A massless particle in the Pöschl–Teller well: local-energy bounds for a nonlocal operator

In the continuum in three dimensions (ħ = c = 1), H = |p| + V(r), where |p| = √(−∇²) and V = −12 sech²(r). Bound the lowest level E for ℓ = 0, ℓ = 1 and ℓ = 3. Gaps are relative to the binding energy.

Bounds are rounded outwards (lower ones down, upper ones up). Gaps come from the printed numbers.

Dividing out r^ℓ turns each sector into the radial problem in D = 3 + 2ℓ dimensions. The kernel of |p| is negative off the diagonal, so Barta's inequality survives: E ≥ inf L, with L = V + (|p|ψ)/ψ, for any positive ψ. Take ψ = z^h Q(z), with z = a²/(a² + r²), h = (D + 1)/2 and a polynomial Q. Since z^h is the Poisson kernel, |p| acts on it by a derivative in a, and further derivatives give |p|z^(h+j) = z^h Tⱼ(z)/a, with T₀ = 2hz − 1 and Tⱼ₊₁ = Tⱼ + [Tⱼ/2 − (1 − z)(hTⱼ + zTⱼ′)]/(h + j). For each number of terms, a is chosen anew and linear programs choose Q, which is rounded to integers, and interval arithmetic proves each infimum. The tables show L at a few radii, the Ritz upper bound from the same functions, and the gap between the two bounds.

For ℓ = 0, D = 3, and the recursion starts with T₀ = −1 + 4z, T₁ = −1/4 − 2z + 6z², T₂ = −1/8 − z/2 − 3z² + 8z³ and T₃ = −5/64 − z/4 − 3z²/4 − 4z³ + 10z⁴.
- a = 0.6 and Q = 1 give L = V + (−5 + 20z)/3 ≥ −7.34, tightest at r ≈ 0.35. This ψ has ⟨|p|⟩ = 5/2 and ⟨V⟩ ≈ −9.2635.
- a = 0.5 and Q = 5 − 2z give L = V + (−9 + 48z − 24z²)/Q ≥ −7.27, tightest at r ≈ 0.40.
- a = 0.6 and Q = 1 + 16z − 9z² give L = V + (−155 − 940z + 4920z² − 2880z³)/(24Q) ≥ −7.1, tightest at r ≈ 0.48.
- a = 1 and Q = 3 + 38z − 133z² + 306z³ give L = V + (−633 − 2368z + 12720z² − 73216z³ + 97920z⁴)/(32Q) ≥ −6.9887, tightest at r ≈ 0.37 and 0.87.
- a = 1 and Q = 70 − 57z + 1940z² − 3304z³ + 9251z⁴ − 3151z⁵ give L ≥ −6.98295, tightest at r ≈ 0 and 0.43.
terms | L(0.08) | L(0.2) | L(0.4) | L(1) | L(2) | lower | upper | gap | lower bound's time
1 | −7.04 | −7.20 | −7.32 | −4.94 | −1.96 | −7.34 | −6.763 | 8.3% | 10 ms
2 | −7.01 | −7.09 | −7.27 | −5.12 | −2.13 | −7.27 | −6.904 | 5.2% | 0.2 s
3 | −7.05 | −6.99 | −7.07 | −6.06 | −4.55 | −7.1 | −6.981 | 1.7% | 0.3 s
4 | −6.9750 | −6.9820 | −6.9883 | −6.9714 | −5.000 | −6.9887 | −6.98267 | 0.086% | 0.3 s
6 | −6.98286 | −6.98268 | −6.98292 | −6.98233 | −6.97339 | −6.98295 | −6.982698 | 0.0036% | 0.4 s
With up to eight terms Ritz reaches −6.982698, which leaves a gap of 0.0036% of the binding energy, itself about 6.98.

For ℓ = 1, D = 5, and the recursion starts with T₀ = −1 + 6z, T₁ = −1/6 − 2z + 8z², T₂ = −1/16 − 3z/8 − 3z² + 10z³ and T₃ = −1/32 − 3z/20 − 3z²/5 − 4z³ + 12z⁴.
- a = 0.6 and Q = 1 give L = V + (−5 + 30z)/3 ≥ −5.23, tightest at r ≈ 0.55. This ψ has ⟨|p|⟩ = 25/6 and ⟨V⟩ ≈ −8.9969.
- a = 0.8 and Q = 1 + 13z give L = V + (−95 − 600z + 3120z²)/(24Q) ≥ −5.08, tightest at r ≈ 0.44.
- a = 1 and Q = 8 − 31z + 43z² give L = V + (−265 + 4506z − 18096z² + 20640z³)/(48Q) ≥ −4.933, tightest at r ≈ 0.16 and 0.78.
- a = 1 and Q = 4 − 15z + 22z² + 30z³ give L = V + (−61 + 660z − 3264z² + 1600z³ + 5760z⁴)/(16Q) ≥ −4.901, tightest at r ≈ 0.47.
- a = 1 and Q = 104 + 810z − 1053z² + 6816z³ + 10495z⁴ − 5921z⁵ give L ≥ −4.8895, tightest at r ≈ 0 and 0.52.
terms | L(0.1) | L(0.3) | L(0.6) | L(1.2) | L(3) | lower | upper | gap | lower bound's time
1 | −3.82 | −4.65 | −5.21 | −3.33 | −1.40 | −5.23 | −4.830 | 8.2% | 10 ms
2 | −4.82 | −5.01 | −4.97 | −3.53 | −2.83 | −5.08 | −4.884 | 4.0% | 0.2 s
3 | −4.933 | −4.930 | −4.917 | −3.966 | −0.020 | −4.933 | −4.8847 | 0.99% | 0.3 s
4 | −4.850 | −4.886 | −4.894 | −4.804 | −0.697 | −4.901 | −4.8882 | 0.26% | 0.3 s
6 | −4.8890 | −4.8880 | −4.8892 | −4.8764 | −4.105 | −4.8895 | −4.88834 | 0.024% | 0.5 s
With up to eight terms Ritz reaches −4.88834, which leaves a gap of 0.024% of the binding energy, itself about 4.89.

For ℓ = 3, D = 9, and the recursion starts with T₀ = −1 + 10z, T₁ = −1/10 − 2z + 12z², T₂ = −1/40 − z/4 − 3z² + 14z³ and T₃ = −1/112 − z/14 − 3z²/7 − 4z³ + 16z⁴.
- a = 0.8 and Q = 1 give L = V + (−5 + 50z)/4 ≥ −1.8, tightest at r ≈ 0.65. This ψ has ⟨|p|⟩ = 45/8 and ⟨V⟩ ≈ −7.2198.
- a = 1 and Q = 1 − 2z + 26z² give L = V + (−29 + 150z − 2040z² + 7280z³)/(20Q) ≥ −1.665, tightest at r ≈ 0.72.
- a = 1 and Q = 28 − 143z + 440z² − 160z³ give L = V + (−1629 + 32720z − 207720z² + 476000z³ − 179200z⁴)/(70Q) ≥ −1.6307, tightest at r ≈ 0.59 and 1.1.
- a = 1.2 and Q = 161 − 946z + 4198z² − 4386z³ + 4610z⁴ + 5352z⁵ give L ≥ −1.62613, tightest at r ≈ 0.55 and 0.89.
- With two terms the search removed under 15% of the error, so no bound is listed.
terms | L(0.15) | L(0.4) | L(0.8) | L(1.5) | L(4) | lower | upper | gap | lower bound's time
1 | −0.91 | −1.52 | −1.71 | −0.65 | −0.79 | −1.8 | −1.594 | 13% | 10 ms
3 | −1.328 | −1.535 | −1.657 | −1.534 | −1.340 | −1.665 | −1.6255 | 2.4% | 0.3 s
4 | −1.6007 | −1.6228 | −1.6271 | −1.466 | −0.239 | −1.6307 | −1.62584 | 0.30% | 0.4 s
6 | −1.62150 | −1.62556 | −1.62605 | −1.62585 | −0.542 | −1.62613 | −1.625884 | 0.015% | 0.6 s
With up to eight terms Ritz reaches −1.625884, which leaves a gap of 0.015% of the binding energy, itself about 1.63.

The step from ℓ = 0 to ℓ = 1 is between 2.0931 and 2.0947.